Temple and Schur bounds for Cu₆ as a Möbius ladder with 3 rungs

All 6 sites are Cu²⁺ (s = 1/2). H = Σ J Sᵢ·Sⱼ over 9 bonds (model values, cm⁻¹):
J = 25 on 2–5
J = 20 on 1–2, 1–4, 1–6, 3–4, 3–6, 4–5, 5–6
J = 18 on 2–3
Bound E(S), the lowest energy of total spin S, and find the ground state's spin.

Bounds are rounded outwards (lower ones down, upper ones up), and the squared elements w and the terms of Schur's sum are rounded up. Errors and differences come from the printed numbers.

With S(…) summing spins, H is H₀ = 20 S(1,3,5)·S(2,4,6) plus V = −2 S₂·S₃ + 5 S₂·S₅. If S(1,5), S(1,3,5), S(2,6) and S(2,4,6) have spins a, b, c and d, H₀ has Kambe's levels ε = −10 b(b+1) − 10 d(d+1) + 10 S(S+1). Piece by piece,
  −2 S₂·S₃ ≥ −2×(1/2)×(1/2) = −0.5
  5 S₂·S₅ ≥ −5×(1/2)×(1/2 + 1) = −3.75
So V ≥ −0.5 − 3.75 = −4.25.

By Weyl, a sector's nth level is at least its nth ε − 4.25; ρ is this bound for n = 2. Its first Kambe state has ⟨H⟩ = η ≥ E, where each bond of V adds J × projection factors × the dot product of the groups it joins. V's squared elements w to other states follow from 6j symbols, and only nonzero ones are listed. Temple gives E ≥ η − Σw/(ρ − η) if η < ρ. The Schur complement gives E ≥ L if L < ρ and Σ w/(ε − 4.25 − L) ≤ η − L.

S = 0, 5 multiplets: (a, b, c, d) = (1, 3/2, 1, 3/2) at ε = −75, (0, 1/2, 0, 1/2) at −15, (0, 1/2, 1, 1/2) at −15, (1, 1/2, 0, 1/2) at −15, …
  η = −75 − 2×(1/3)×(1/3)×(−15/4) + 5×(1/3)×(1/3)×(−15/4) = −76.25, and ρ = −19.25.
  To (0, 1/2, 0, 1/2) at −15: w = 5²×1/8 = 3.125
  To (0, 1/2, 1, 1/2) at −15: w = 5²×1/24 < 1.0417
  To (1, 1/2, 0, 1/2) at −15: w = (−2×2 − 5)²×1/24 = 3.375
  To (1, 1/2, 1, 1/2) at −15: w = (−2×2 − 5)²×1/72 = 1.125
  Temple: E ≥ −76.25 − 8.6667/57 ≥ −76.4021.
  Schur: L = −76.4017 works, as 3.125/57.1517 + 1.0417/57.1517 + 3.375/57.1517 + 1.125/57.1517 ≤ 0.05468 + 0.01823 + 0.05906 + 0.01969 = 0.15166 ≤ 0.1517.

S = 1, 9 multiplets: (a, b, c, d) = (1, 3/2, 1, 3/2) at ε = −55, (0, 1/2, 1, 3/2) at −25, (1, 1/2, 1, 3/2) at −25, (1, 3/2, 0, 1/2) at −25, …
  η = −55 − 2×(1/3)×(1/3)×(−11/4) + 5×(1/3)×(1/3)×(−11/4) = −671/12, between −55.91667 and −55.91666, and ρ = −29.25.
  To (0, 1/2, 1, 3/2) at −25: w = 5²×5/108 < 1.1575
  To (1, 1/2, 1, 3/2) at −25: w = (−2×2 − 5)²×5/324 = 1.25
  To (1, 3/2, 0, 1/2) at −25: w = (−2 + 5)²×5/108 < 0.41667
  To (1, 3/2, 1, 1/2) at −25: w = (−2 + 5)²×5/324 < 0.13889
  To (0, 1/2, 0, 1/2) at 5: w = 5²×5/72 < 1.7362
  To (0, 1/2, 1, 1/2) at 5: w = 5²×5/216 < 0.57871
  To (1, 1/2, 0, 1/2) at 5: w = (−2×2 − 5)²×5/216 = 1.875
  To (1, 1/2, 1, 1/2) at 5: w = (−2×2 − 5)²×5/648 = 0.625
  Temple: E ≥ −55.91667 − 7.77797/26.66666 ≥ −56.209.
  Schur: L = −56.112 works, as 1.1575/26.862 + 1.25/26.862 + 0.41667/26.862 + 0.13889/26.862 + 1.7362/56.862 + 0.57871/56.862 + 1.875/56.862 + 0.625/56.862 ≤ 0.0431 + 0.04654 + 0.01552 + 0.00518 + 0.03054 + 0.01018 + 0.03298 + 0.011 = 0.19504 ≤ 0.19533.

Diagonalization certifies −76.3923 ≤ E(0) ≤ −76.3922. Errors from that upper end, relative to η − E ≈ −76.25 + 76.3922 = 0.1422, with Schur and Ritz keeping the lowest Kambe states exactly:
  Weyl: ≥ −79.25 (2010%)
  Temple: ≥ −76.4021 (7.0%)
  1 state: ≥ −76.4017 (6.7%), ≤ −76.25 (100%)

For other spins Weyl gives E(2) ≥ −19.25 from (1, 3/2, 1, 3/2), E(3) ≥ 40.75 from (1, 3/2, 1, 3/2). So S = 0 is lowest, by between −56.112 + 76.3922 = 20.2802 and −55.91666 + 76.3923 = 20.47564 cm⁻¹.